Which of these steps are valid? Checking proposed lower bounds for the ²P energy of Nb³⁴⁺

In Nb³⁴⁺, N = 7 electrons move around a fixed nucleus of charge Z = 41. In atomic units their nonrelativistic Hamiltonian is H = Σ h_i + Σ 1/r_ij, with h = −½∇² − Z/r and the second sum over the 21 pairs. We bound E, the lowest energy with total spin S = 1/2, orbital angular momentum L = 1 and even parity, in the continuum and not just in a basis set. H conserves those and the z components of S and L, so we fix them all. States and levels of H always mean those of this sector. Working is shown rounded, but the final bounds have been verified in interval arithmetic from the exact integrals. Bounds on E are rounded outwards, and other bounds may be too. Some working uses unrounded values, so its last digits may not match, and a number printed as zero may only be small.

Shells and pairs
The levels of h are −Z²/2n², which is −840.5 for the K shell (1s) and −210.125 for the L shell (2s and 2p). Call everything orthogonal to them external, or X. There h ≥ −Z²/18 = −93.4. The lowest occupation of the shells is K²L⁵, with a one-electron energy of −(13/8)Z² = −2731.625. Its only ²P term comes from the configuration 1s² 2s 2p⁴. Call it Φ. Here are the hydrogenic pair states, with the mean number of pairs that Φ has in each.
pair | number | ⟨r₁₂⟩ | ⟨1/r₁₂⟩
1s² ¹S | 1 | 0.05335 | 25.62
1s2s ¹S | 1/2 | 0.1505 | 9.505
1s2s ³S | 3/2 | 0.1527 | 7.705
1s2p ¹P° | 2 | 0.1246 | 10.65
1s2p ³P° | 6 | 0.1313 | 9.255
2s² ¹S | 0 | 0.2065 | 6.166
2s2p ¹P° | 2 | 0.1641 | 7.848
2s2p ³P° | 2 | 0.2172 | 5.445
2p² ¹S | 1/3 | 0.1666 | 8.889
2p² ³P | 4 | 0.1761 | 6.727
2p² ¹D | 5/3 | 0.1723 | 7.591
The pairs 2s² ¹S and 2p² ¹S have the same symmetry. The element between them is 0.04604 for r₁₂.

The upper bound
Summed over the pairs, the repulsion is 25.62 + (1/2)·9.505 + (3/2)·7.705 + 2·10.65 + 6·9.255 + 2·7.848 + 2·5.445 + (1/3)·8.889 + 4·6.727 + (5/3)·7.591 = 187.9, so the hydrogenic state has the energy −2543.7. With Z − q in place of Z in its orbitals, it has −(13/8)(Z² − q²) + 4.582(Z − q). That is least at q = 1.41, and gives E ≤ −2546.9. Hydrogenic orbitals with the separate charges 40.6 for 1s, 39.1 for 2s and 38 for 2p, made orthogonal in order of n, give E ≤ −2549.0.

A valid lower bound to start from
Bazley's inequality says that 1/r₁₂ ≥ Π(Π r₁₂ Π)⁻¹Π for any projector Π on pair states. For each pair we may choose Π according to where the other electrons are, since that commutes with everything that acts on the pair. Take Π to project on the KK, KL or LL pair states, whichever makes the number of K electrons 2. The resulting Hamiltonian conserves the occupation of the shells. With two K electrons, each pair within the K and L shells keeps a repulsion of 1/⟨r₁₂⟩. The exception is 2s² ¹S with 2p² ¹S, whose 2 × 2 matrix has to be inverted. That gives them 5.162 and 6.395, with −1.426 between them. All other pairs keep nothing.

Φ keeps a repulsion of 18.74 + (1/2)·6.644 + (3/2)·6.548 + 2·8.026 + 6·7.619 + 2·6.095 + 2·4.604 + (1/3)·6.395 + 4·5.680 + (5/3)·5.804 = 149.6, which gives an energy of −2582.1. Each other occupation that occurs in the sector has a floor under its energy.
occupation | one-electron energy ≥ | lowest term | repulsion kept | floor
K²L⁴X | −2614.9 | 1s² 2s² 2p² with 1s² 2p⁴ ³P | 106.6 | −2508.3
K²L³X² | −2498.2 | 1s² 2s² 2p with 1s² 2p³ ²P° | 75.4 | −2422.8
Of the remaining occupations that symmetry doesn't rule out, K²L²X³ has the lowest floor, −2331.6.
So −2582.1 ≤ E ≤ −2549.0. Here, as exercises, are some proposals for other steps that a proof might take. We set them knowing the answers, and any of them may be wrong on purpose. An operator inequality has to hold in every state, so one test function can refute it, but only an argument can confirm it.

Proposal 1
Let the pair state ψ = 1s² ¹S keep more, at the price of an attraction in every other pair state: 1/r₁₂ ≥ 24.2|ψ⟩⟨ψ| − κ(1 − |ψ⟩⟨ψ|), with κ = 70.
Check: This gives up 25.62 − 24.2 = 1.43 in ψ. Test it on f = [1 + c(r₁₂ − ⟨r₁₂⟩)]ψ, which keeps the electrons further apart and has ⟨ψ|f⟩ = 1. With u = ⟨r₁₂⟩⟨1/r₁₂⟩ − 1 = 0.367, its repulsion is ⟨1/r₁₂⟩ − 2cu + c²u⟨r₁₂⟩, and its weight outside ψ is c² times the variance of r₁₂, which is 0.000723. At the worst c, 5.23, we find that ψ must give up at least 0.367²/(0.367·0.0534 + 70·0.000723) = 1.92. So the step is false. For a sufficient condition, the Schur complement shows that it is enough to give up 1/(1/Δ + κ/σ²), where Δ = ⟨1/r₁₂⟩ − 1/⟨r₁₂⟩ = 6.88 and σ² = 464 is the variance of 1/r₁₂. That comes to 3.38, so the step becomes valid with 22.2 in place of 24.2.

Proposal 2
Use the screened 2p orbitals of charge 38, with projector p, in place of the hydrogenic ones. For l = 1, bound the one-electron operator by h ≥ −210.13p − 130(1 − p).
Check: In the screened orbital itself ⟨h⟩ = −209.00, so no harm shows there. But h couples it to other orbitals. Its squared overlap with the true 2p is [4·38·41/79²]⁵ = 0.99281. In the true orbital the left side is −210.12, and the right side is −210.13·0.99281 − 130·0.00719 = −209.55. So the step is false. To find a valid coefficient, note that h + 130 has one negative level with l = 1, and that the next level of h is −93.39. So the mean of its inverse in the screened orbital is at most G = −0.99281/80.12 + 0.00719/36.61 = −0.01219. Since that is negative, h + 130 ≥ p/G. Any coefficient of p up to −130 + 1/G = −212.01 is therefore valid.

Proposal 3
Give both ψ = 2s2p ¹P° and the excited pair ψ′ = 2s3p ¹P° some repulsion, with 1/r₁₂ ≥ 5.8|ψ⟩⟨ψ| + 2.3|ψ′⟩⟨ψ′|.
Check: The mean distances are 0.1641 and 0.3333, whose inverses are 6.10 and 3.00, so each term would be valid alone. But the two states have the same symmetry, and r₁₂ has an element of size 0.0207 between them. The sum is valid exactly if the 2 × 2 matrix of r₁₂ is at most diag(1/5.8, 1/2.3). The diagonal margins are 0.00835 and 0.101, and their geometric mean, 0.0291, has to be at least that element. So the step is valid. The second coefficient could go up to 2.59.

Proposal 4
By the Pauli principle, the pair state 2p² ¹S holds at most 1 pair.
Check: Φ has 1/3. But pairs aren't fermions. That state is an equal sum over three pairs of spin orbitals, and each of those acts as a quasi-spin ½, up if it is full and down if it is empty. The number of pairs in the state is S₊S₋/3 = (S + M)(S − M + 1)/3. The most is at S = 3/2 and M = 1/2, which is 2p⁴ ¹S, with 2·2/3 = 4/3. So the step is false.

Proposal 5
Keep part of the repulsion in all the other pair states too. With ψ = 1s2p ³P°, V = 1/r₁₂ and Q = 1 − |ψ⟩⟨ψ|, use V ≥ 6.15|ψ⟩⟨ψ| + 0.6QVQ.
Check: Bazley's loss Δ = 9.255 − 1/0.1313 = 1.64 is a Schur complement: it is what the coupling QVψ costs when all of QVQ is there to resist it. With only 0.4 of QVQ left, the cost is Δ/0.4 = 4.09, and it is reached by f = [1 + c(r₁₂ − ⟨r₁₂⟩)]ψ with c = 1/(0.4⟨r₁₂⟩) = 19.0. So ψ can keep up to 5.165, and the step is false.

Proposal 6
The same floors, taken over all terms, show that the ground-state energy of Nb³⁵⁺ is at least −2415.0. Sum that over the 7 ways of leaving one electron out, and divide by 6. That gives E ≥ −2817.5.
Check: The sum has each h six times, and each pair's repulsion five times. After dividing, it is H less 1/6 of the repulsion, which is below H. So the step is valid. But the bound would be sharp only if every six electrons included two K electrons, as if the K shell held 7/3.

Proposal 7
Use Temple's inequality, E ≥ μ − σ²/(β − μ), where μ and σ² are the mean and variance of H in Φ. For the second level β, take the one-electron energy of K²L⁴X.
Check: Here μ = −2543.7 and σ² = 1833. With β = −2614.9, the formula gives −2518.0. The inequality needs β to be above μ, and no higher than the true second level. The second condition holds, since the repulsion is positive. But the first fails, and the result is above our upper bound, so the step is false. A better β is available. What we have proved is that H is at least −2508.4 on the sector's states orthogonal to Φ, so by the min-max principle its second level is at least that. With that β, Temple's inequality gives E ≥ −2595.5.